Temple's bound by hand for the lowest Pᵉ level of charges −2, −1, +8 with masses 1, 2, ∞

Particles 1, 2 and 3 have charges −2, −1, +8 and masses 1, 2, ∞, and move in continuous space. With ħ = 1,
H = p₁²/2 + p₂²/4 − 16/r₁ − 8/r₂ + 2/r₁₂,
where r₁ and r₂ are measured from particle 3.
The Pᵉ sector has L = 1 and even parity. It has no s orbitals, so its continuum starts at E∞ = −32, the 2p energy of the pair (1, 3). Enclose its lowest level E₁ with a single exponential, relative to the binding energy B = E∞ − E₁.

Bounds are rounded outwards (lower ones down, upper ones up). Gaps and the final percentages come from the printed numbers.

The next level. Removing the positive term 2/r₁₂ lowers the first levels to −48 (2p2p), −352/9 (2p3p) and −36 (2p4p). On 2p2p and 2p3p, r₁₂ has the matrix D ≈ [0.4512, −0.08576; −0.08576, 0.8518], and by Cauchy–Schwarz 1/r₁₂ is at least the operator that is D⁻¹ on them and 0 elsewhere (Bazley's projection). Adding 2D⁻¹ to their energies gives [−43.481, 0.455; 0.455, −36.717], with eigenvalues −43.511 and −36.687. 2p4p and the higher states stay put, so, rounding down, E₂ ≥ −36.69. With no level in between, (H − E₁)(H + 36.69) ≥ 0, which is Temple's E₁ ≥ ⟨H⟩ − σ²/(−36.69 − ⟨H⟩) for a state with ⟨H⟩ < −36.69 and variance σ².

An uncorrelated function. Take φ = A exp(−8r₁ − 7.5r₂), with wⱼ = xⱼ + iyⱼ, A = w₁z₂ − z₁w₂ and θᵢ the angle at particle i:
Hφ/φ = −46.0625 − 0.5/r₂ + 2/r₁₂.
Here ⟨1/r₂⟩ = 3.75 and ⟨1/r₁₂⟩ ≈ 2.53957, so ⟨H⟩ ≈ −46.06250 − 1.87500 + 5.07914 = −42.85836, which rounds up to −42.8583. Also ⟨1/r₁₂²⟩ ≈ 7.98811, ⟨1/r₂²⟩ = 18.75 and ⟨1/(r₂r₁₂)⟩ ≈ 10.6507. The covariances of 1/r₂ and 1/r₁₂ are
[4.69, 1.13; 1.13, 1.54].
Weighted by the coefficients in Hφ/φ, the diagonal gives 1.17 + 6.16 and the cross terms −2.26, so σ² ≈ 5.07. Subtracting 5.07/6.1683 gives −43.681 ≤ E₁ ≤ −42.8583.

A correlated function. Take φ = A exp(−8r₁ − 8r₂ + 0.4r₁₂):
Hφ/φ = −48.12 + 0.8/r₁₂ + 3.2 cos θ₁ + 1.6 cos θ₂.
Here ⟨1/r₁₂⟩ ≈ 2.47827, ⟨cos θ₁⟩ = 54940/82053 and ⟨cos θ₂⟩ = 54940/82053, so ⟨H⟩ ≈ −48.120000 + 1.982616 + 2.142615 + 1.071308 = −42.923461, which rounds up to −42.9234. The covariances of 1/r₁₂, cos θ₁ and cos θ₂ are
[1.44496, −0.112933, −0.112933; −0.112933, 0.0992893, −0.0282333; −0.112933, −0.0282333, 0.0992893].
Weighted by the coefficients in Hφ/φ, the diagonal gives 0.92477 + 1.01672 + 0.25418 and the cross terms −1.15643, so σ² ≈ 1.0392. Subtracting 1.0392/6.2334 gives −43.0902 ≤ E₁ ≤ −42.9234.

For scale, a separate calculation with 91 Hylleraas terms gives −42.9821177 ≤ E₁ ≤ −42.9821100, whose upper end gives B ≈ 11.0. These are several choices of exp(−αr₁ − βr₂ + γr₁₂), some tuned on a coarse grid:
choice | α, β, γ | E₁ ≤ | σ² | E₁ ≥ | gap/B
hydrogenic | 8, 8, 0 | −42.7500 | 6.57 | −43.835 | 0.099
tuned for ⟨H⟩ at γ = 0 | 7.5, 7.5, 0 | −42.8906 | 5.48 | −43.775 | 0.080
tuned for Temple at γ = 0 | 8, 7.5, 0 | −42.8583 | 5.07 | −43.681 | 0.075
tuned for ⟨H⟩ | 8, 7.5, 0.35 | −42.9633 | 0.940 | −43.1132 | 0.014
tuned for Temple | 8, 8, 0.4 | −42.9234 | 1.0392 | −43.0902 | 0.015
exact cusps | 8, 8, 2/3 | −42.9041 | 2.66 | −43.3322 | 0.039

One more term, ψ = (1 + t f) A exp(−8r₁ − 8r₂ + 0.4r₁₂), with t chosen for the lower bound:
f | t | E₁ ≤ | σ² | E₁ ≥ | gap/B
r₁₂² | −0.042 | −42.91718 | 1.051 | −43.0860 | 0.015
r₁r₂ cos θ₃ | 0.25 | −42.9275 | 0.8553 | −43.0647 | 0.012
(r₁ − r₂)² | 0.074 | −42.9271 | 0.9811 | −43.0845 | 0.014
r₂ | 0.18 | −42.9495 | 0.779 | −43.0740 | 0.011
r₂² | 0.71 | −42.96925 | 0.592 | −43.0636 | 0.0086
The table leaves out f = r₁₂, r₁r₂, r₁ and (r₁₂ − r₂), each of which removes under 3% of the lower bound's error. For f = r₂², in Lehmann's form, E₁ ≥ −36.69 + ‖(H + 36.69)ψ‖²/⟨ψ|H + 36.69|ψ⟩ ≈ −36.69 − (39.8953 + 10.5163t + 0.922846t²)/(6.23346 + 1.72371t + 0.0926728t²), which at t = 0.71 is at least −43.0636.

Measured from −42.9821100, that function's upper bound is 0.12% of B higher and its lower bound 0.74% lower, against 46% without repulsion. Bazley's small matrix itself gives E₁ ≥ −43.52, which is 4.9% lower.